Raising a lower bound a few Pauli strings at a time: one Al–H σ bond and two empty orbitals of [CH₂=CH···H···AlH₂]⁺ with H1 2.37 Å from C2 and 1.56 Å from Al

The reacting complex [CH₂=CH···H···AlH₂]⁺, with H1 2.37 Å from C2 and 1.56 Å from Al, in a straight line. It lies in the xy plane. We keep 2 electrons in 4 atom-centred combinations of RHF/6-31G* orbitals, and freeze the other 28. They are 1 = s(H1), 2 = sp(Al→H1), 3 = p(C2), 4 = pz(Al).

Let a_p and b_p remove an up and a down electron from orbital p, and E_pq = a_p†a_q + b_p†b_q. Then H = Σ h_pq E_pq + ½ Σ (pq|rs) (E_pq E_rs − δ_qr E_ps) is defined by these rounded integrals, with h_pq = h_qp and (pq|rs) = (qp|rs) = (rs|pq). Any others are set to zero. That can drop small repulsion integrals, apart from their mean field, which we add to h. With that and the rounding, this H is only a model of the active space. Energies are in millihartree.
h11 = −1056, h22 = −636, h33 = −629, h44 = −592, h12 = −309, h13 = −82, h23 = −13
(11|11) = 742, (11|22) = 345, (11|33) = 252, (11|44) = 253, (22|22) = 351, (22|33) = 161, (22|44) = 295, (33|33) = 637, (33|44) = 137, (44|44) = 312
(12|12) = 16, (13|13) = 3, (14|14) = 3, (24|24) = 31
(11|12) = 18, (11|13) = −10, (11|23) = 6, (22|12) = 20, (33|12) = 13, (33|13) = −12, (33|23) = 5, (44|12) = 4, (44|23) = −2
(14|24) = 2

Number the spin orbitals so that c_p = a_p and c_(p+4) = b_p. The Jordan–Wigner transformation gives each a qubit, with c_j = Z_1⋯Z_(j−1)(X_j + iY_j)/2, so that its occupation is (1 − Z_j)/2. Then H is the average of this sum and its image under the exchange of up and down, j ↔ j + 4:
−986 − 154 Z1 − 317 Z2 − 238 Z3 − 232 Z4 − 274 Y1Y2 − 274 X1X2 − 6.5 Y2Y3 − 6.5 X2X3 + 164.5 Z1Z2 + 124.5 Z1Z3 + 125 Z1Z4 + 185.5 Z1Z5 + 172.5 Z1Z6 + 126 Z1Z7 + 126.5 Z1Z8 + 80.5 Z2Z3 + 132 Z2Z4 + 87.75 Z2Z6 + 80.5 Z2Z7 + 147.5 Z2Z8 + 68.5 Z3Z4 + 159.25 Z3Z7 + 68.5 Z3Z8 + 78 Z4Z8 − 93 Y1Z2Y3 − 93 X1Z2X3 − 3 Z1Y2Y3 − 3 Z1X2X3 − 9 Y1Y2Z5 − 9 X1X2Z5 − 3 Z1Y6Y7 − 3 Z1X6X7 − 6.5 Y1Y2Z3 − Y1Y2Z4 − 10 Y1Y2Z6 − 6.5 Y1Y2Z7 − 2 Y1Y2Z8 − 6.5 X1X2Z3 − X1X2Z4 − 10 X1X2Z6 − 6.5 X1X2Z7 − 2 X1X2Z8 + Y2Y3Z4 − 2.5 Y2Y3Z7 + Y2Y3Z8 + X2X3Z4 − 2.5 X2X3Z7 + X2X3Z8 + 5 Y1Z2Y3Z5 + 5 X1Z2X3Z5 + 4 Y1Y2Y5Y6 + 8 Y1Y2X5X6 + 6 Y1Z2Y3Z7 + 4 X1X2X5X6 + 6 X1Z2X3Z7 + 0.75 Y1Z2Y3Y5Z6Y7 + 1.5 Y1Z2Y3X5Z6X7 + 0.75 X1Z2X3X5Z6X7 + 7.75 Y2Z3Y4Y6Z7Y8 + 15.5 Y2Z3Y4X6Z7X8 + 7.75 X2Z3X4X6Z7X8 + Y1Z2Z3Y4Y6Z7Y8 + Y1Z2Z3Y4X6Z7X8 + X1Z2Z3X4Y6Z7Y8 + X1Z2Z3X4X6Z7X8 + 0.75 Y1Z2Z3Y4Y5Z6Z7Y8 + 1.5 Y1Z2Z3Y4X5Z6Z7X8 + 0.75 X1Z2Z3X4X5Z6Z7X8

E₀ is the lowest energy of this finite-basis H for N↑ = 1 up and N↓ = 1 down electrons. ⟨H⟩ is linear in the moments, the expectation values of Pauli strings. As H is real, we can take the state to be real. Then strings with an odd number of Y's have moment zero, and so do those that change N↑ by an odd number. We also average the state over the exchange, so that images have the same moment. Minimizing ⟨H⟩ over all values of the moments that meet a chosen set of necessary conditions is a semidefinite program, and gives a lower bound (the moment or sum-of-squares hierarchy, or bootstrap).

The conditions that we impose are:
- Box bounds: every moment is within ±1.
- The square O†O has ⟨O†O⟩ ≥ 0 for every real combination O of the operators in a chosen basis, so that their moment matrix ⟨A†B⟩ is positive semidefinite. The basis can hold 1 and any string that is quadratic in the fermions: a single Z, or X or Y on each of two qubits with Z's between them, times i if it has one Y. The matrix has two blocks: mixed, for those that change N↑ by one, and same-spin, for the others. A moment enters the program when it first appears in H or in a condition, so a larger basis can bring new unknowns. So we test a candidate on the known part of its matrix, leaving out the operators whose products with it are new moments.
- Sum rules: ⟨(2N↑ − 2)P⟩ = ⟨(2N↓ − 2)P⟩ = 0 for every operator P that the basis can hold, where 2N↑ = 4 − Z1 − Z2 − Z3 − Z4 and 2N↓ = 4 − Z5 − Z6 − Z7 − Z8.

This H is small enough to diagonalize, so we do that first. To make a trial state, we take the main kets of the exact lowest state, and optimize and round their amplitudes. This trial state, which we don't normalize, gives an upper bound. Its kets give the qubits in order, with Z = 1 on 0 and Z = −1 on 1.
ψ = 100|10001000⟩ + 79|01001000⟩ + 79|10000100⟩ + 46|01000100⟩ + 37|00101000⟩ + 37|10000010⟩ + 23|00100100⟩ + 23|01000010⟩ + 6|00100010⟩ − 2|00010001⟩
Its energy is U ≈ −1892.642. By the gap we mean U minus the lower bound, and by a gain or loss a rise or fall of the lower bound. We also use E₀ to judge our progress and decide when to stop.

We start with these operators in the basis:
Block same-spin: 1, Z1, Z2, Z3, Z4, Z5, Z6, Z7, Z8
The bound is then −2408.

At each step we look for single operators or small groups that would rule out the current minimizer, and shortlist them, mainly by cheap estimates that use ψ. We try each candidate by solving again, and keep the one that raises the bound most per operator. Those that we show or work through are picked afterwards: the winner, and a sample that favours large gains and violations. Choices are made before rounding, and ties or very near ties are broken arbitrarily. Gains, losses and computed bounds follow from the rounded gaps, so a very small gain or loss shows as zero. Moments, matrix entries, weights and other diagnostics are each rounded from unrounded values, so they can disagree in the last digits, or show as zero when small. Numbers are computed in floating point unless they are called proved. Proved bounds are rounded outwards, and the windows between them come from the printed numbers. By the minimizer we mean the optimal moments, taken near their analytic centre if they aren't unique.

In tables, O combines the new operators, and perhaps some already in the basis, so that its square has a negative average at the minimizer.

Steps 1 and 2, showing only what we keep:
step | gap | add | O | ⟨O†O⟩ | in ψ | gain
1 | 515 | iY1X2 | iY1X2 + 0.9 Z2 − 0.7 Z1 − 0.7 Z4 | −1.7 | 0.38 | 192
2 | 323 | iY1Z2X3 | Z1 − 0.7 iY1X2 − 0.7 iY1Z2X3 | −0.67 | 0.20 | 129

The dual solution is a certificate: it writes ⟨H⟩ as the bound plus nonnegative terms, such as weighted squares. A term's slack is its value in ψ, so the slacks add up to the gap and show where the bound, or ψ, falls short. In a tight certificate, an operator's square can therefore have a large weight only if the operator nearly annihilates ψ. A certificate's split into squares isn't unique, so squares that we quote in different places can come from different splits.

Step 3. The gap is 194.0. We try 25 candidates, and show 12.
Terms with most slack, taking at most one from each block: the square of Z2 − 0.92 Z7 + 0.71 Z1 + 0.56 + … with weight 88 has 42; 16(1 + ⟨Y2Z3Y4X6Z7X8⟩) has 15.
(a) The minimizer has ⟨Y1Y2Z8⟩ = −1 (0.87 in ψ; coefficient −2 in ⟨H⟩, counting every term with this moment), ⟨Z3Z8⟩ = 0.82 and ⟨Y1Y2Z3⟩ = 1. For O = Y1Y2 − 0.9 Z3 + 0.9 Z8,
⟨O†O⟩ = 2.62 − 1.8⟨Y1Y2Z3⟩ + 1.8⟨Y1Y2Z8⟩ − 1.62⟨Z3Z8⟩ = 2.62 − 1.80 − 1.80 − 1.33 = −2.31, against 1.2 in ψ.
Adding Y1Y2 would constrain ⟨Y1Y2Z8⟩, ⟨Y1Y2Z5⟩, ⟨Y1Y2Z6⟩, ⟨X2X3⟩ and ⟨Y1Y2Z3⟩, whose box-bound terms have slack 8 + 3 + 2 + 1 + 1 = 15. It gains 38.3.
(b) The minimizer has ⟨Y1Z2Y3Z7⟩ = −1 (0.37 in ψ; coefficient 6 in ⟨H⟩), ⟨Y1Z2Y3Z8⟩ = 1 (0.40 in ψ; coefficient 0 in ⟨H⟩) and ⟨Z3Z4⟩ = 0.43. For O = Y5Z6Y7 + 0.8 Z3 − 0.8 Z4,
⟨O†O⟩ = 2.28 + 1.6⟨Y1Z2Y3Z7⟩ − 1.6⟨Y1Z2Y3Z8⟩ − 1.28⟨Z3Z4⟩ = 2.28 − 1.60 − 1.60 − 0.55 = −1.47, against 1.1 in ψ.
Adding Y5Z6Y7 would constrain ⟨Y1Z2Y3Z6⟩, ⟨Y1Z2Y3Z8⟩ and ⟨Y1Z2Y3Z7⟩, whose box-bound terms have slack 4 + 3 + 1 = 8. It gains 8.5.
Gains from other candidates: Y1Y2, Y5Y6 and X5X6 → 80.0; Y1Z2Y3 → 11.9; X1X2 → 31.3; iX1Y2 → 28.3; X1Z2X3 → 8.6; Y2Y3 → 11.2; X2X3 → 17.8; iY5X6 and iX5Y6 → 20.8; Y5Y6 → 19.4; iY1Z2Z3Z4Z5X6, iX2Z3Z4Y5 and X2Z3Z4Z5X6 → 11.9.
We keep Y1Y2. To see why Y1Y2 and the constant go together, note that Y1Y2|01001000⟩ = |10001000⟩. These kets have amplitudes 79 and 100 in ψ, so they cancel in Y1Y2 − 0.79. Its square averages to 0.25 in ψ, against 1.0 for Y1Y2 alone. The new certificate has Y1Y2 in the square of Y1Y2 − 0.94 iY1X2 + 0.63 Z1 − 0.68 + …, with weight 104, and its cross terms with Y1Y2 supply −141 of the coefficient −274 of ⟨Y1Y2⟩ in ⟨H⟩.

Step 4. The gap is 155.7. We try 27 candidates.
The off-diagonal moments that lower the minimizer's energy most, relative to ψ, are ⟨Y2Z3Y4X6Z7X8⟩ = −1 (−0.01 in ψ; coefficient 15.5 in ⟨H⟩), ⟨Y1Y2X5X6⟩ = −1 (0.76 in ψ; coefficient 8 in ⟨H⟩) and ⟨X1X2Z5⟩ = 1 (−0.24 in ψ; coefficient −9 in ⟨H⟩).
As a check, we then solve for each operator not yet in block same-spin, with these gains: Y1Z2Y3 → 8.1; iY1Z2Z3X4 → 0.0; Y1Z2Z3Y4 → 0.0; X1X2 → 13.3; iX1Y2 → 16.7; X1Z2X3 → 13.3; iX1Z2Y3 → 11.5; X1Z2Z3X4 → 0.0; iX1Z2Z3Y4 → 0.0; iY2X3 → 7.0; Y2Y3 → 7.8; iY2Z3X4 → 0.0; Y2Z3Y4 → 0.0; X2X3 → 9.9; iX2Y3 → 0.4; X2Z3X4 → 0.0; iX2Z3Y4 → 0.0; iY3X4 → 0.0; Y3Y4 → 0.0; X3X4 → 0.0; iX3Y4 → 0.0; iY5X6 → 8.4; Y5Y6 → 14.8; iY5Z6X7 → 1.7; Y5Z6Y7 → 9.3; iY5Z6Z7X8 → 0.0; Y5Z6Z7Y8 → 0.0; X5X6 → 27.0; iX5Y6 → 8.4; X5Z6X7 → 9.3; iX5Z6Y7 → 1.7; X5Z6Z7X8 → 0.0; iX5Z6Z7Y8 → 0.0; iY6X7 → 2.0; Y6Y7 → 9.0; iY6Z7X8 → 0.0; Y6Z7Y8 → 0.0; X6X7 → 9.0; iX6Y7 → 2.0; X6Z7X8 → 0.0; iX6Z7Y8 → 0.0; iY7X8 → 0.0; Y7Y8 → 0.0; X7X8 → 0.0; iX7Y8 → 0.0.
The best of these is also the best of our candidates. We keep X5X6.

Step 5. The gap is 128.7. We try 26 candidates, and show 11.
(a) The minimizer has ⟨Z1X2X3⟩ = 1 (0.29 in ψ; coefficient −3 in ⟨H⟩) and ⟨X1X2⟩ = 0.82. For O = iX1Y2 + 0.8 iY1Z2X3 − 0.6 Z2,
⟨O†O⟩ = 2 − 1.6⟨Z1X2X3⟩ − 1.2⟨X1X2⟩ = 2.00 − 1.60 − 0.98 = −0.58, against 0.49 in ψ.
Adding iX1Y2 would constrain ⟨Z1X2X3⟩, whose box-bound term has slack 3. It gains 16.4.
(b) The minimizer has ⟨Y1Z2Y3Z7⟩ = −1 (0.37 in ψ; coefficient 6 in ⟨H⟩), ⟨Y1Z2Y3Z8⟩ = 1 (0.40 in ψ; coefficient 0 in ⟨H⟩) and ⟨Z3Z4⟩ = 0.73. For O = Y1Z2Y3 + 0.9 Z7 − 0.9 Z8,
⟨O†O⟩ = 2.62 + 1.8⟨Y1Z2Y3Z7⟩ − 1.8⟨Y1Z2Y3Z8⟩ − 1.62⟨Z3Z4⟩ = 2.62 − 1.80 − 1.80 − 1.18 = −2.16, against 1.2 in ψ.
Adding Y1Z2Y3 would bring in the new moment ⟨Y1Z2Y3X5X6⟩, and constrain ⟨Y1Z2Y3Z6⟩, ⟨Y1Z2Y3Z8⟩ and ⟨Y1Z2Y3Z7⟩, whose box-bound terms have slack 4 + 3 + 1 = 8. It gains 8.0.
Gains from other candidates: X1X2 → 11.5; X1Z2X3 → 13.1; X2X3 → 9.8; iY5X6 → 8.5; Y5Y6 → 14.7; iX5Z6Y7 → 1.6; Y6Y7 → 9.0; X6X7 → 9.0; Y1Z2Z3Z4Z5Y6, X2Z3Z4X5 and iX2Z3Z4Z5Y6 → 5.4.
We keep iX1Y2. Note that iX1Y2|01001000⟩ = Z2|10001000⟩. These kets have amplitudes 79 and 100 in ψ, so they cancel in iX1Y2 − 0.79 Z2. Its square averages to 0.25 in ψ, against 1.0 for iX1Y2 alone. The new certificate has iX1Y2 in the square of Z2 − 0.81 iX1Y2 − 0.65 Z7 − 0.57 Z5 + …, with weight 81, and its cross terms with iX1Y2 supply −132 of the coefficient −274 of ⟨X1X2⟩ in ⟨H⟩.

Step 6. The gap is 112.3. We try 25 candidates, and show 8.
Terms with most slack: the square of Z7 − 0.93 Z1 + 0.63 iY1Z2X3 − 1.17 + … with weight 85 has 20; 16(1 + ⟨Y2Z3Y4X6Z7X8⟩) has 15.
Off the diagonal, the energy is lowered most by ⟨Y2Z3Y4X6Z7X8⟩ = −1 (−0.01 in ψ; coefficient 15.5 in ⟨H⟩), ⟨Y1Z2Y3Z7⟩ = −1 (0.37 in ψ; coefficient 6 in ⟨H⟩), ⟨X1Z2X3Z7⟩ = −1 (0.37 in ψ; coefficient 6 in ⟨H⟩) and ⟨Y2Z3Y4Y6Z7Y8⟩ = −1 (−0.01 in ψ; coefficient 7.75 in ⟨H⟩).
The minimizer has ⟨Y1Y2Y5Y6⟩ = −1 (0.76 in ψ; coefficient 4 in ⟨H⟩) and ⟨Y1Y2⟩ = 0.83. For O = Y1Y2 + Y5Y6 − 0.9,
⟨O†O⟩ = 2.81 + 2⟨Y1Y2Y5Y6⟩ − 3.6⟨Y1Y2⟩ = 2.81 − 2.00 − 2.99 = −2.18, against 1.2 in ψ.
Adding Y5Y6 would constrain ⟨Y1Y2Y5Y6⟩, whose box-bound term has slack 7. It gains 7.0.
Other candidates:
add | O | ⟨O†O⟩ | in ψ | gain
X1X2 | X1X2 + X5X6 − 0.9 | −2.2 | 1.2 | 9.2
X1Z2X3 | X1Z2X3 + 0.9 Z7 − 0.9 Z8 | −2.2 | 1.2 | 8.7
Y2Y3 | Y2Y3 − 0.9 Z7 + 0.9 Z8 | −2.2 | 1.3 | 8.9
X2X3 | X2X3 − 0.9 Z7 + 0.9 Z8 | −2.2 | 1.3 | 6.6
Y5Z6Y7 | Y5Z6Y7 + 0.9 Z3 − 0.9 Z4 | −2.2 | 1.2 | 11.5
Y6Y7 | Y6Y7 − 0.9 Z3 + 0.9 Z4 | −2.2 | 1.3 | 9.1
iY1Z2Z3Z4X5, Y1Z2Z3Z4Z5Y6, X2Z3Z4X5 | Y1Z2Z3Z4Z5Y6 − X2Z3Z4X5 + 0.9 iY1Z2Z3Z4X5 | −2.2 | 1.2 | 5.4
We keep Y5Z6Y7. The new certificate has Y5Z6Y7 in the square of Z7 + 0.73 Z3 + 0.29 Y5Z6Y7 − 0.88 + …, with weight 14, and its cross terms with Y5Z6Y7 supply all of the coefficient 6 of ⟨Y1Z2Y3Z7⟩ in ⟨H⟩.

Step 7. The gap is 100.8. We try 23 candidates, and show 9.
(a) The minimizer has ⟨X2X3Z8⟩ = −1 (0.29 in ψ; coefficient 1 in ⟨H⟩), ⟨X2X3Z7⟩ = 1 (0.27 in ψ; coefficient −2.5 in ⟨H⟩) and ⟨Z3Z4⟩ = 0.75. For O = X6X7 − 0.9 Z3 + 0.9 Z4,
⟨O†O⟩ = 2.62 − 1.8⟨X2X3Z7⟩ + 1.8⟨X2X3Z8⟩ − 1.62⟨Z3Z4⟩ = 2.62 − 1.80 − 1.80 − 1.22 = −2.20, against 1.3 in ψ.
Adding X6X7 would bring in the new moment ⟨Y1Y2X6X7⟩, and constrain ⟨Z1X6X7⟩, ⟨X2X3Z7⟩ and ⟨X2X3Z8⟩, whose box-bound terms have slack 3 + 2 + 1 = 6. It gains 6.4.
(b) The minimizer has ⟨X1Z2X3Z7⟩ = −1 (0.37 in ψ; coefficient 6 in ⟨H⟩) and ⟨X1Z2X3Z8⟩ = 1 (0.40 in ψ; coefficient 0 in ⟨H⟩). For O = X1Z2X3 + 0.9 Z7 − 0.9 Z8,
⟨O†O⟩ = 2.62 + 1.8⟨X1Z2X3Z7⟩ − 1.8⟨X1Z2X3Z8⟩ − 1.62⟨Z3Z4⟩ = 2.62 − 1.80 − 1.80 − 1.22 = −2.20, against 1.2 in ψ.
Adding X1Z2X3 would bring in the new moment ⟨X1Z2X3X5X6⟩, and constrain ⟨X1Z2X3Z6⟩, ⟨X1Z2X3Z8⟩, ⟨Y1Z2Y3X5Z6X7⟩ and ⟨X1Z2X3Z7⟩, whose box-bound terms have slack 4 + 3 + 2 + 1 = 10. It gains 10.5.
Gains from other candidates: X1X2 → 9.2; Y5Y6 → 6.9; iY5Z6X7 → 1.8; X5Z6X7 → 9.1; X5Z6X7 and Y6Y7 → 15.7; Y6Y7 → 6.5; iY1Z2Z3Z4X5, Y1Z2Z3Z4Z5Y6 and X2Z3Z4X5 → 5.4.
We keep X1Z2X3.

Step 8. The gap is 90.3. We try 22 candidates, and show 8.
add | O | ⟨O†O⟩ | in ψ | gain
X1X2 | X1X2 + X5X6 − 0.9 | −2.1 | 1.2 | 8.4
iX1Z2Y3 | X1Z2X3 + 0.9 iX1Z2Y3 + 0.6 iY1X2 − 0.6 Y1Y2 + 0.5 Y5Z6Y7 − 0.3 Z6 | −0.22 | 0.22 | 4.3
iY2X3 | X1Z2X3 − iY2X3 − 0.7 Z3 + 0.5 Y5Z6Y7 − 0.4 iY1Z2X3 + 0.4 Z5 | −0.26 | 0.38 | 4.8
Y2Y3 | Y2Y3 − 0.9 Z7 + 0.9 Z8 | −2.2 | 1.3 | 6.7
X5Z6X7 | X1Z2X3 + X5Z6X7 − 0.5 Z2 − 0.5 Z6 | −1.0 | 1.7 | 1.0
iX5Z6Y7 | Z4 − 0.8 X5X6 − 0.5 Z3 + 0.5 iX5Z6Y7 + 0.4 Z5 + 0.3 Y5Z6Y7 | −0.057 | 0.14 | 0.5
X6X7 | X6X7 − 0.9 Z3 + 0.9 Z4 | −2.2 | 1.3 | 6.3
iX1Z2Z3Z4Y5, X1Z2Z3Z4Z5X6, Y2Z3Z4Y5 | X1Z2Z3Z4Z5X6 − Y2Z3Z4Y5 − 0.9 iX1Z2Z3Z4Y5 | −2.1 | 1.2 | 5.3
We keep X1X2. Note that X1X2|10001000⟩ = Y1Y2|10001000⟩. So this ket of ψ is annihilated by X1X2 − Y1Y2. Its square averages to 0.27 in ψ, against 1.0 for X1X2 alone. The new certificate has X1X2 in the square of iX1Y2 + 0.82 X1X2 − 0.7 Y1Y2 + 0.48 iY1X2 + …, with weight 101.

Step 9. The gap is 81.9. We try 21 candidates, and show 12.
Terms with most slack: the square of Z3 + 0.51 iY1Z2X3 − 0.37 Z5 − 1.1 + … with weight 141 has 20; 16(1 + ⟨Y2Z3Y4X6Z7X8⟩) has 15.
(a) The minimizer has ⟨Y1Y2Y5Y6⟩ = −1 (0.76 in ψ; coefficient 4 in ⟨H⟩) and ⟨Y1Y2⟩ = 0.82. For O = Y1Y2 + Y5Y6 − 0.9,
⟨O†O⟩ = 2.81 + 2⟨Y1Y2Y5Y6⟩ − 3.6⟨Y1Y2⟩ = 2.81 − 2.00 − 2.95 = −2.14, against 1.2 in ψ.
Adding Y5Y6 would bring in the new moment ⟨X1Z2X3Y5Y6⟩, and constrain ⟨Y1Y2Y5Y6⟩, whose box-bound term has slack 7. It gains 6.8.
(b) The minimizer has ⟨X2X3Z8⟩ = −1 (0.29 in ψ; coefficient 1 in ⟨H⟩), ⟨X2X3Z7⟩ = 1 (0.27 in ψ; coefficient −2.5 in ⟨H⟩) and ⟨Z3Z4⟩ = 0.76. For O = X2X3 − 0.9 Z7 + 0.9 Z8,
⟨O†O⟩ = 2.62 − 1.8⟨X2X3Z7⟩ + 1.8⟨X2X3Z8⟩ − 1.62⟨Z3Z4⟩ = 2.62 − 1.80 − 1.80 − 1.23 = −2.21, against 1.3 in ψ.
Adding X2X3 would bring in the new moments ⟨Y1Z2Y3X6X7⟩ and ⟨X1X2X6X7⟩, and constrain ⟨Z1X6X7⟩, ⟨X2X3Z7⟩ and ⟨X2X3Z8⟩, whose box-bound terms have slack 3 + 2 + 1 = 6. It gains 6.5.
Gains from other candidates: Y1Z2Y3 → 4.8; iX1Z2Y3 → 4.1; Y2Y3 → 6.7; Y2Y3 and X2X3 → 13.1; iY5Z6X7 → 2.7; Y6Y7 → 6.7; X6X7 → 6.3; iX6Y7 → 0.5; iY1Z2Z3Z4X5, X2Z3Z4X5 and iX2Z3Z4Z5Y6 → 5.3; Y1Z2Z3Z4Z5Y6, X2Z3Z4X5 and iX2Z3Z4Z5Y6 → 5.3.
We keep Y5Y6.

Step 10. The gap is 75.1. We try 20 candidates.
Off the diagonal, the energy is lowered most by ⟨Y2Z3Y4X6Z7X8⟩ = −1 (−0.01 in ψ; coefficient 15.5 in ⟨H⟩), ⟨Y2Z3Y4Y6Z7Y8⟩ = −1 (−0.01 in ψ; coefficient 7.75 in ⟨H⟩) and ⟨X2Z3X4X6Z7X8⟩ = −1 (−0.01 in ψ; coefficient 7.75 in ⟨H⟩).
As a check, we then solve for each operator not yet in block same-spin, with these gains: Y1Z2Y3 → 4.9; iY1Z2Z3X4 → 0.0; Y1Z2Z3Y4 → 0.0; iX1Z2Y3 → 4.2; X1Z2Z3X4 → 0.0; iX1Z2Z3Y4 → 0.0; iY2X3 → 5.4; Y2Y3 → 6.6; iY2Z3X4 → 0.0; Y2Z3Y4 → 0.0; X2X3 → 6.4; iX2Y3 → 0.3; X2Z3X4 → 0.0; iX2Z3Y4 → 0.0; iY3X4 → 0.0; Y3Y4 → 0.0; X3X4 → 0.0; iX3Y4 → 0.0; iY5X6 → 0.1; iY5Z6X7 → 4.1; iY5Z6Z7X8 → 0.0; Y5Z6Z7Y8 → 0.0; iX5Y6 → 0.6; X5Z6X7 → 1.2; iX5Z6Y7 → 0.7; X5Z6Z7X8 → 0.0; iX5Z6Z7Y8 → 0.0; iY6X7 → 0.1; Y6Y7 → 6.6; iY6Z7X8 → 0.0; Y6Z7Y8 → 0.0; X6X7 → 6.4; iX6Y7 → 0.4; X6Z7X8 → 0.0; iX6Z7Y8 → 0.0; iY7X8 → 0.0; Y7Y8 → 0.0; X7X8 → 0.0; iX7Y8 → 0.0.
The best of these is also the best of our candidates. We keep Y6Y7.

Step 11. The gap is 68.5. We try 20 candidates, and show 8.
(a) The minimizer has ⟨X2X3Z8⟩ = −1 (0.29 in ψ; coefficient 1 in ⟨H⟩), ⟨X2X3Z7⟩ = 1 (0.27 in ψ; coefficient −2.5 in ⟨H⟩) and ⟨Z3Z4⟩ = 0.76. For O = X2X3 − 0.9 Z7 + 0.9 Z8,
⟨O†O⟩ = 2.62 − 1.8⟨X2X3Z7⟩ + 1.8⟨X2X3Z8⟩ − 1.62⟨Z3Z4⟩ = 2.62 − 1.80 − 1.80 − 1.23 = −2.21, against 1.3 in ψ.
Adding X2X3 would bring in 4 new moments, and constrain ⟨Z1X6X7⟩, ⟨X2X3Z7⟩ and ⟨X2X3Z8⟩, whose box-bound terms have slack 3 + 2 + 1 = 6. It gains 6.5.
(b) The minimizer has ⟨Z4⟩ = 1.00 and ⟨X2X3⟩ = 0.32. For O = Y3Z4Z5Z6Z7Y8 + 0.8 X2Z3Z4Z5Z6Z7X8 − 0.8 iY3Z4Z5Z6Z7X8,
⟨O†O⟩ = 2.28 + 1.6⟨X2X3Z8⟩ − 1.6⟨Z4⟩ − 1.28⟨X2X3⟩ = 2.28 − 1.60 − 1.60 − 0.41 = −1.33, against 0.77 in ψ.
Adding X2Z3Z4Z5Z6Z7X8, iY3Z4Z5Z6Z7X8 and Y3Z4Z5Z6Z7Y8 would constrain ⟨X2X3Z8⟩, whose box-bound term has slack 1. They gain 2.9.
Gains from other candidates: iY2X3 → 5.6; iY5X6 → 0.0; iX5Y6 → 0.4; X6X7 → 6.4; Y4Z5Y6, iY4Z5Z6X7 and iX4Z5Y6 → 2.9; iY4Z5Z6X7, iX4Z5Y6 and X4Z5Z6X7 → 2.9.
We keep X2X3.

Step 12. The gap is 62.0. We try 19 candidates, and show 6.
add | O | ⟨O†O⟩ | in ψ | gain
Y1Z2Y3 | Y1Z2Y3 + 0.8 Y5Z6Y7 − 0.7 X2X3 | −0.82 | 1.0 | 4.5
iY2X3 | iY2X3 − 0.9 X1Z2X3 − 0.7 Y5Z6Y7 + 0.6 Z3 + 0.5 X2X3 | −0.37 | 0.42 | 5.7
X5Z6X7 | X5Z6X7 + 0.8 X1Z2X3 − 0.7 Y6Y7 | −0.70 | 1.0 | 0.9
iX5Z6Y7 | Y6Y7 + 0.9 iX5Z6Y7 − 0.6 Z3 + 0.5 Y5Z6Y7 − 0.4 X2X3 | −0.14 | 0.17 | 4.9
X6X7 | Z1 − 0.8 iY1X2 − 0.8 X6X7 + 0.7 Y5Z6Y7 − 0.4 iY1Z2X3 + 0.4 Z5 | −0.26 | 0.19 | 4.0
X2Z3Z4Z5Z6Z7X8, iX2Z3Z4Z5Z6Z7Y8, iY4Z5X6 | iX2Z3Z4Z5Z6Z7Y8 + 0.7 X2Z3Z4Z5Z6Z7X8 + 0.7 iY4Z5X6 | −0.82 | 0.57 | 14.6
We keep iY2X3.

Step 13. The gap is 56.3. We try 17 candidates, and show 7.
Terms with most slack: 16(1 + ⟨Y2Z3Y4X6Z7X8⟩) has 15; the square of Z3 + 0.4 iY1Z2X3 + 0.29 Z7 − 1.12 + … with weight 165 has 15.
Off the diagonal, the energy is lowered most by ⟨Y2Z3Y4X6Z7X8⟩ = −1 (−0.01 in ψ; coefficient 15.5 in ⟨H⟩), ⟨Y2Z3Y4Y6Z7Y8⟩ = −1 (−0.01 in ψ; coefficient 7.75 in ⟨H⟩) and ⟨X2Z3X4X6Z7X8⟩ = −1 (−0.01 in ψ; coefficient 7.75 in ⟨H⟩).
add | O | ⟨O†O⟩ | in ψ | gain
Y1Z2Y3 | Y1Z2Y3 + 0.8 Y5Z6Y7 − 0.5 iY1Z2X3 − 0.5 | −1.0 | 0.77 | 3.8
iY5Z6X7 | iY5Z6X7 − 0.9 Y5Z6Y7 + 0.8 Z3 − 0.7 Z4 + 0.5 Z7 − 0.3 Z5 | −0.092 | 0.17 | 1.5
X5Z6X7 | X5Z6X7 + 0.8 X1Z2X3 − 0.7 Y6Y7 | −0.83 | 1.0 | 4.1
iX5Z6Y7 | Z4 + 0.9 iX5Z6Y7 + 0.8 Y6Y7 − 0.8 Z7 − 0.7 Z3 − 0.3 X2X3 | −0.20 | 0.15 | 2.6
Y2Z3Z4Z5Y6, iY4Z5Z6Z7X8, X4Z5Z6Z7X8 | X4Z5Z6Z7X8 − 0.7 Y2Z3Z4Z5Y6 + 0.7 iY4Z5Z6Z7X8 | −0.82 | 0.57 | 14.6
iY2Z3Z4Z5Z6Z7X8, Y2Z3Z4Z5Z6Z7Y8, iX4Z5Y6 | iY2Z3Z4Z5Z6Z7X8 − 0.7 Y2Z3Z4Z5Z6Z7Y8 + 0.7 iX4Z5Y6 | −0.82 | 0.57 | 14.6
X2Z3Z4Z5X6, iY4Z5Z6Z7X8, Y4Z5Z6Z7Y8 | Y4Z5Z6Z7Y8 − 0.7 X2Z3Z4Z5X6 − 0.7 iY4Z5Z6Z7X8 | −0.82 | 0.57 | 14.6
We keep Y2Z3Z4Z5Y6, iY4Z5Z6Z7X8 and X4Z5Z6Z7X8.

Step 14. The gap is 41.7. We try 25 candidates, and show 9.
Terms with most slack: the square of Z3 + 0.52 Z7 + 0.52 iY1Z2X3 − 1.32 + … with weight 101 has 15; 7.8(1 + ⟨Y2Z3Y4Y6Z7Y8⟩) has 8; 7.8(1 + ⟨X2Z3X4X6Z7X8⟩) has 8.
(a) The minimizer has ⟨X1Z2X3X5Z6X7⟩ = −1 (0.14 in ψ; coefficient 0.75 in ⟨H⟩), ⟨X1X2Z3⟩ = 0.82 and ⟨X1Z2X3Y6Y7⟩ = 0.21. For O = X5Z6X7 + 0.8 X1Z2X3 − 0.7 Y6Y7,
⟨O†O⟩ = 2.13 + 1.6⟨X1Z2X3X5Z6X7⟩ − 1.4⟨X1X2Z3⟩ − 1.12⟨X1Z2X3Y6Y7⟩ = 2.13 − 1.60 − 1.15 − 0.24 = −0.86, against 1.0 in ψ.
Adding X5Z6X7 would bring in the new moment ⟨X1Z2X3X6X7⟩, and constrain ⟨X1Z2X3X5Z6X7⟩, whose box-bound term has slack 0.9. It gains 3.6.
(b) The minimizer has ⟨Y1Z2Y3Y5Z6Y7⟩ = −1 (0.14 in ψ; coefficient 0.75 in ⟨H⟩), ⟨Z3⟩ = 0.77 and ⟨Y1Z2Y3⟩ = 0.42. For O = Y1Z2Y3 + 0.8 Y5Z6Y7 − 0.5 iY1Z2X3 − 0.5,
⟨O†O⟩ = 2.14 + 1.6⟨Y1Z2Y3Y5Z6Y7⟩ − ⟨Z3⟩ − 1.8⟨Y1Z2Y3⟩ = 2.14 − 1.60 − 0.77 − 0.76 = −0.99, against 0.77 in ψ.
Adding Y1Z2Y3 would bring in the new moment ⟨Y1Z2Y3Y6Y7⟩, and constrain ⟨Y1Z2Y3Y5Z6Y7⟩, whose box-bound term has slack 0.9. It gains 3.8.
Gains from other candidates: Y2Y3 → 1.6; iY5Z6X7 → 1.7; X6X7 → 2.1; X1Z2Z3Z4Z5X6, iY2Z3Z4Z5X6 and iX4Z5Z6Z7Y8 → 8.0; Y2Z3Z4Y5 and iX2Z3Z4Y5 → 2.0; iY2Z3Z4Z5X6, Y4Z5Z6Z7Y8 and iX4Z5Z6Z7Y8 → 8.0; iX2Z3Z4Z5Y6 → 7.9.
We keep iX2Z3Z4Z5Y6. The new certificate has iX2Z3Z4Z5Y6 in the square of X4Z5Z6Z7X8 + iY4Z5Z6Z7X8 − 0.1 Y2Z3Z4Z5Y6 + 0.05 iX2Z3Z4Z5Y6, with weight 80, and its cross terms with iX2Z3Z4Z5Y6 supply all of the coefficient 7.75 of ⟨X2Z3X4X6Z7X8⟩ in ⟨H⟩.

Step 15. The gap is 33.8. We try 24 candidates, and show 10.
(a) The minimizer has ⟨Y1Z2Z3Y4X5Z6Z7X8⟩ = −1 (−0.01 in ψ; coefficient 1.5 in ⟨H⟩) and ⟨Z4⟩ = 1.00. For O = X4Z5Z6Z7X8 − 0.7 Y1Z2Z3Z4Y5 + 0.7 iY4Z5Z6Z7X8,
⟨O†O⟩ = 1.98 + 1.4⟨Y1Z2Z3Y4X5Z6Z7X8⟩ − 1.4⟨Z4⟩ = 1.98 − 1.40 − 1.40 = −0.82, against 0.56 in ψ.
Adding Y1Z2Z3Z4Y5 would bring in the new moment ⟨X1Y2Y5X6⟩, and constrain ⟨Y1Z2Z3Y4X5Z6Z7X8⟩, whose box-bound term has slack 1.5. It gains 1.4.
(b) The minimizer has ⟨Y1Z2Y3Y5Z6Y7⟩ = −1 (0.14 in ψ; coefficient 0.75 in ⟨H⟩), ⟨Z3⟩ = 0.77 and ⟨Y1Z2Y3⟩ = 0.42. For O = Y1Z2Y3 + 0.8 Y5Z6Y7 − 0.5 iY1Z2X3 − 0.5,
⟨O†O⟩ = 2.14 + 1.6⟨Y1Z2Y3Y5Z6Y7⟩ − ⟨Z3⟩ − 1.8⟨Y1Z2Y3⟩ = 2.14 − 1.60 − 0.77 − 0.76 = −0.99, against 0.77 in ψ.
Adding Y1Z2Y3 would bring in the new moment ⟨Y1Z2Y3Y6Y7⟩, and constrain ⟨Y1Z2Y3Y5Z6Y7⟩, whose box-bound term has slack 0.9. It gains 3.8.
Gains from other candidates: iY5X6 → 0.1; iY5Z6X7 → 1.7; X5Z6X7 → 3.6; Y1Z2Z3Z4Z5Y6 → 1.0; X1Z2Z3Z4Z5X6, iY2Z3Z4Z5X6 and iX4Z5Z6Z7Y8 → 7.7; Y2Z3Z4Y5 and iX2Z3Z4Y5 → 2.0; iY2Z3Z4Z5X6, Y4Z5Z6Z7Y8 and iX4Z5Z6Z7Y8 → 7.6; iY2Z3Z4Z5X6 and iX4Z5Z6Z7Y8 → 7.6.
We keep Y1Z2Y3. Note that Y1Z2Y3|10001000⟩ = iY1Z2X3|10001000⟩. So this ket of ψ is annihilated by Y1Z2Y3 − iY1Z2X3. Its square averages to 0.27 in ψ, against 1.0 for Y1Z2Y3 alone. The new certificate has Y1Z2Y3 in the square of iY1Z2X3 + 0.9 Z3 − 0.56 Y1Z2Y3 − 1.07 + …, with weight 28.

Steps 16 to 25, showing only what we keep:
step | gap | add | O | ⟨O†O⟩ | in ψ | gain
16 | 30.0 | iY2Z3Z4Z5X6, iX4Z5Z6Z7Y8 | iX4Z5Z6Z7Y8 + 0.7 iY2Z3Z4Z5X6 + 0.7 X4Z5Z6Z7X8 | −0.82 | 0.57 | 7.6
17 | 22.35 | X5Z6X7 | X1Z2X3 + X5Z6X7 − 0.6 Y6Y7 − 0.5 iY2X3 | −1.4 | 0.86 | 1.94
18 | 20.41 | Y1Z2Z3Z4Y5 | X4Z5Z6Z7X8 − 0.7 Y1Z2Z3Z4Y5 + 0.7 iY4Z5Z6Z7X8 | −0.82 | 0.56 | 1.43
19 | 18.98 | Y1Z2Z3Z4Z5Y6 | X4Z5Z6Z7X8 − 0.7 Y1Z2Z3Z4Z5Y6 + 0.7 iY4Z5Z6Z7X8 | −0.81 | 0.56 | 1.15
20 | 17.83 | Y2Z3Z4Y5 | X4Z5Z6Z7X8 − 0.7 Y2Z3Z4Y5 + 0.7 iY4Z5Z6Z7X8 | −0.82 | 0.56 | 1.11
21 | 16.72 | iX2Z3Z4Y5 | iY4Z5Z6Z7X8 + 0.7 iX2Z3Z4Y5 + 0.7 X4Z5Z6Z7X8 | −0.82 | 0.56 | 1.02
22 | 15.70 | iY1Z2Z3Z4Z5X6 | iX4Z5Z6Z7Y8 + 0.7 iY1Z2Z3Z4Z5X6 + 0.7 X4Z5Z6Z7X8 | −0.82 | 0.56 | 1.02
23 | 14.68 | X2Z3Z4X5 | Y1Z2Z3Z4Y5 + iY1Z2Z3Z4Z5X6 + iX2Z3Z4Z5Y6 − 0.8 X2Z3Z4X5 + 0.4 iX2Z3Z4Y5 | −0.11 | 0.089 | 3.15
24 | 11.53 | X1Z2Z3Z4X5 | iY1Z2Z3Z4Z5X6 + 0.9 iX2Z3Z4Z5Y6 + 0.8 Y1Z2Z3Z4Y5 − 0.5 X2Z3Z4X5 − 0.4 X1Z2Z3Z4X5 − 0.4 Y2Z3Z4Z5Y6 | −0.041 | 0.045 | 2.40
25 | 9.13 | iY5X6 | iX1Y2 + iY5X6 + 0.9 X1X2 − 0.9 Y5Y6 + 0.6 Z1 − 0.6 Z5 | −0.12 | 0.003 | 2.56

With 28 operators added, the bound is −1899.21 and the gap is 6.57. We stop here to keep the program small.

Gains from completing one block: same-spin → 3.81; mixed → 6.55.
Putting every allowed operator into the basis would leave a gap of 0.016.

To see which of the first 18 choices still matter, we take each out of the final basis in turn:
operators | gain when added | loss if removed now
iY1X2 | 192 | 0.64
iY1Z2X3 | 129 | 11.17
Y1Y2 | 38.3 | 0.72
X5X6 | 27.0 | 7.35
iX1Y2 | 16.4 | 3.77
Y5Z6Y7 | 11.5 | 1.89
X1Z2X3 | 10.5 | 1.08
X1X2 | 8.4 | 8.11
Y5Y6 | 6.8 | 2.02
Y6Y7 | 6.6 | 6.53
X2X3 | 6.5 | 6.39
iY2X3 | 5.7 | 2.87
Y2Z3Z4Z5Y6, iY4Z5Z6Z7X8, X4Z5Z6Z7X8 | 14.6 | 32.9
iX2Z3Z4Z5Y6 | 7.9 | 14.20
Y1Z2Y3 | 3.8 | 1.74
iY2Z3Z4Z5X6, iX4Z5Z6Z7Y8 | 7.6 | 9.77
X5Z6X7 | 1.94 | 1.44
Y1Z2Z3Z4Y5 | 1.43 | 9.48

The sum-of-squares certificate for the conditions that we chose, rounded to rational numbers and verified in exact arithmetic, proves E₀ ≥ −1899.21. These are some of its main squares:
weight | operator | slack
119 | Z3 + 0.65 Z7 + 0.42 iY1Z2X3 − 1.23 + … | 2.0
84 | X4Z5Z6Z7X8 + 0.53 iY4Z5Z6Z7X8 + 0.47 iX4Z5Z6Z7Y8 − 0.09 Y2Z3Z4Z5Y6 + … | 0.4
81 | Z5 − 0.62 iY5X6 + 0.6 Z7 − 0.92 + … | 0.2
79 | Y1Z2Z3Z4Y5 + 0.81 iY1Z2Z3Z4Z5X6 + 0.72 iX2Z3Z4Z5Y6 + 0.48 iX2Z3Z4Y5 + … | 0.9
65 | Z1 − 0.68 iY1X2 − 0.52 iY1Z2X3 + 0.44 Y1Y2 + … | 0.8
38 | iY5X6 − 0.77 Y5Y6 + 0.75 Z6 + 0.71 iX1Y2 + … | 0.3
Note that Z3|10001000⟩ = |10001000⟩. So this ket of ψ is annihilated by Z3 − 1. Its square averages to 0.27 in ψ, against 1.0 for Z3 alone.

With the trial state, we have proved −1899.21 ≤ E₀ ≤ −1892.64, a window of 6.57. Our earlier diagonalization gave E₀ ≈ −1892.66, so the lower bound is off by 6.55 and the upper by 0.02.